A one-dimensional atom ABC with contact forces

The real line holds one particle A of mass 3 and charge −1, one particle B of mass 1 and charge −1 and a fixed centre C of charge 1. H = Σpᵢ²/2mᵢ + Σgᵢⱼδ(xᵢ − xⱼ) over three pairs (ħ = 1), with the charges' products g(AB) = 1, g(AC) = −1 and g(BC) = −1. Is ABC stable, and where is the bottom E of its spectrum?

Decimal bounds, including those on the margin of stability, are rounded outwards (lower ones down, upper ones up). Percentages come from the printed bounds.

A pair of reduced mass μ has the cusp exp(−κ|x|), with κ = −μg: κ(AB) = −1 × 3/4 = −3/4, κ(AC) = 1 × 3 = 3 and κ(BC) = 1 × 1 = 1. So AC is bound at −½ × 3 × 1 = −3/2 and BC is bound at −½ × 1 × 1 = −1/2.

Share each particle's kinetic energy equally among its attractive pairs (one for A, one for B), which then have reduced masses μ(AC) = 3 and μ(BC) = 1. Dropping the AB repulsion leaves E ≥ −Σμg²/2 = −2.

Barta: E is at least the least Hψ/ψ of any positive ψ. The product ψ of the three cusps cancels every δ, and decays in each gap at the rate a = Σκ of the pairs spanning it. With vᵢ = −∂ᵢ ln ψ/mᵢ, the three orderings up to reflection have
ordering | a | v | Hψ/ψ = −Σ½mv² | probability
ABC | 9/4, 4 | −3/4, −7/4, 0 | −27/32 − 49/32 = −19/8 | 1/26
ACB | 9/4, 1/4 | −3/4, 0, 1/4 | −27/32 − 1/32 = −7/8 | 8/13
BAC | 1/4, 4 | −1/4, −5/4, 0 | −1/32 − 75/32 = −19/8 | 9/26
The least value, in ABC and BAC, proves E ≥ −19/8 = −2.3750. The probabilities go as 1/Πa, and averaging gives E ≤ −151/104 ≤ −1.4519.

The v need not be a gradient. Squaring ∂ᵢ + mᵢvᵢ proves E ≥ −max Σ½mv² whenever the separation speeds of two neighbours, before and after their exchange, add up to at least −2g: −2 for AB, 2 for AC and 2 for BC. The centre C keeps v = 0. The optimum rounds to this, with v reversed and negated in mirror images.
ordering | v | Σ½mv²
ABC | −0.42, −1.6, 0 | 1.5446
ACB | −0.99, 0, 0.4 | 1.55015
BAC | −0.19, −1.01, 0 | 1.5482
In ACB, for instance, AC has 0.99 + 1.01 = 2 with CAB and CB has 0.4 + 1.6 = 2 with ABC. Hence E ≥ −1.55015.

For an upper bound, let the rate in a gap depend freely on the two groups that it separates: a = 2.7 for A–BC, 0.24 for B–AC and 3.5 for C–AB.
ordering | probability, rounded to sum to 1 | v | Σ½mv² | contacts Σga
ABC | 0.0373 | −0.9, −0.8, 0 | 1.535 | 2.7 − 3.5 = −0.8
ACB | 0.5435 | −0.9, 0, 0.24 | 1.244 | −2.7 − 0.24 = −2.94
BAC | 0.4192 | −0.24, −163/150, 0 | 1.800 | 0.24 − 3.5 = −3.26
The unrounded entries give E ≤ −1.5065, and sums of 3, 8 and 24 such functions give −1.5176, −1.5268 and −1.5275 (0.58 s).

Against E ≤ −1.5275, relative gaps are 31% for shared kinetic energy, 55% for Barta and 1.4% for the unrounded v, whose bound is −1.5490 (9 ms). Dropping the AB repulsion lowers that to −2.000. Uncertified, the optimum's multipliers (and the trial state) give probability 0.485 (0.514) to ACB, 0.447 (0.445) to BAC and 0.068 (0.041) to ABC, while ⟨δ⟩ is 0.17 (0.19) for AB, 2.88 (2.94) for AC and 0.39 (0.30) for BC.

Thresholds are −3/2 for B + AC, −1/2 for A + BC and 0 for C + AB. So ABC is stable, by at least 0.0275 and at most 0.0490, against B + AC.